Bounds from concavity in the Hubbard model on the dimerized chain at n = 1

Spin-½ electrons move on an infinite one-dimensional lattice with sites A and B in each cell. Each cell's bonds, with the far end's cell offset in brackets, are of two types:
  α (strong): A–B, with t = 1
  β (weak): B–A(1), with t = 0.7
Each site has two bonds.

  H = −Σ_bonds t T_ij + Σ_sites (U/2) q_i²,

with T_ij = Σ_σ (c†_iσ c_jσ + h.c.) and q_i = n_i − 1. Here U = 6. There is n = 1 electron per site, and e is the ground-state energy per site. Let x = 0.7 be the hopping on the β bonds. What do energy bounds at other values of x prove about w = ⟨∂H/∂x⟩ per site, in any ground state at x = 0.7?

Bounds on e and w are rounded outwards (lower ones down, upper ones up). Gaps come from the printed numbers.

Here w = −0.5⟨T_ij on β bonds⟩, averaged over equivalent terms. The ground state at x = 0.7 is a trial state at any other x, so e(x) ≤ e(0.7) + (x − 0.7)w. A lower bound at a larger x therefore limits w from below, and one at a smaller x from above.

Lower bounds come from Anderson's argument. In a symmetry-averaged state equivalent terms have equal means, so one cell of H has the same mean as any cluster operator h with the same total coefficient for each type of term. That mean is at least the lowest level of h over all particle numbers. All sites are equivalent. The coefficients are optimized on the sites A0 B0 A1 B1, and then on A0 B0 A1 B1 A2 B2 A3 B3, there with T_ij and S_i·S_j allowed on further pairs (S_i the spin at i), in 8 s a point. Sites are named by position, so B1 is site B of cell 1. Upper bounds are from matrix-product states of bond dimension up to 56. The gap between the two is given relative to the energy that the upper bound gains over uncorrelated sites, filled at random so as to minimize just the on-site terms. These have energy 0.

At x = 0.7, with sites numbered from 1 as listed, the coefficients on four sites round to
  h = −(T_12 + T_34)/2 − 0.7 T_23 + 0.47(q_1² + q_4²)/2 + 5.53(q_2² + q_3²)/2.
With 0, 1, 2, … electrons the lowest levels are about 6.00, 2.46, −0.06, −0.43, −0.761, −0.43, −0.06, 2.46, 6.00. The proved minimum gives e ≥ −0.7614/2 = −0.3807.

At x = 1.4, the coefficients on four sites round to
  h = −(T_12 + T_34)/2 − 1.4 T_23 + 0.29(q_1² + q_4²)/2 + 5.71(q_2² + q_3²)/2.
The levels are about 6.00, 1.69, −1.03, −1.27, −1.433, −1.27, −1.03, 1.69, 6.00. The proved minimum gives e ≥ −1.4328/2 = −0.7164.

The table's other lower bounds, including all those on 8 sites, come from separate certificates that are not shown. Unless stated otherwise, what follows uses the better lower bound in each row.
x | lower bound, 4 sites | lower bound, 8 sites | upper bound | gap
0 | −0.3028 | −0.3028 | – | –
0.175 | −0.3066 | −0.3055 | – | –
0.35 | −0.3188 | −0.3136 | −0.3135 | 0.032%
0.525 | −0.3421 | −0.3283 | – | –
0.7 | −0.3807 | −0.3515 | −0.3506 | 0.26%
1.05 | −0.5155 | −0.4511 | – | –
1.4 | −0.7164 | −0.6488 | −0.6457 | 0.48%
2.1 | −1.2246 | −1.1616 | – | –
2.8 | −1.8038 | −1.7459 | – | –

The chords from x = 0.7 are:
  to 0: w ≤ (−0.3506 + 0.3028)/0.7 ≤ −0.068
  to 0.175: w ≤ (−0.3506 + 0.3055)/0.525 ≤ −0.085
  to 0.35: w ≤ (−0.3506 + 0.3136)/0.35 ≤ −0.105
  to 0.525: w ≤ (−0.3506 + 0.3283)/0.175 ≤ −0.127
  to 1.05: w ≥ (−0.4511 + 0.3506)/0.35 ≥ −0.288
  to 1.4: w ≥ (−0.6488 + 0.3506)/0.7 ≥ −0.426
  to 2.1: w ≥ (−1.1616 + 0.3506)/1.4 ≥ −0.580
  to 2.8: w ≥ (−1.7459 + 0.3506)/2.1 ≥ −0.665
So −0.288 ≤ w ≤ −0.127, from x = 1.05 and 0.525. The trial state has −0.157 (uncertified). With four sites the range is −0.472 to −0.090.

At x = 0.35 the best chords go to 0.525 and 0.175: w ≥ (−0.3283 + 0.3135)/0.175 ≥ −0.085 and w ≤ (−0.3135 + 0.3055)/0.175 ≤ −0.045, against −0.064 in the trial state.
At x = 1.4 the best chords go to 2.1 and 1.05: w ≥ (−1.1616 + 0.6457)/0.7 ≥ −0.737 and w ≤ (−0.6457 + 0.4511)/0.35 ≤ −0.556, against −0.652 in the trial state.
Thus w falls by at least 0.471 from x = 0.35 to 1.4. Concavity also fills in the table: e(0.875) is at least the average of −0.3515 and −0.4511, so at least −0.4013, and at most −0.3506 + 0.175 × (−0.127) ≤ −0.3728.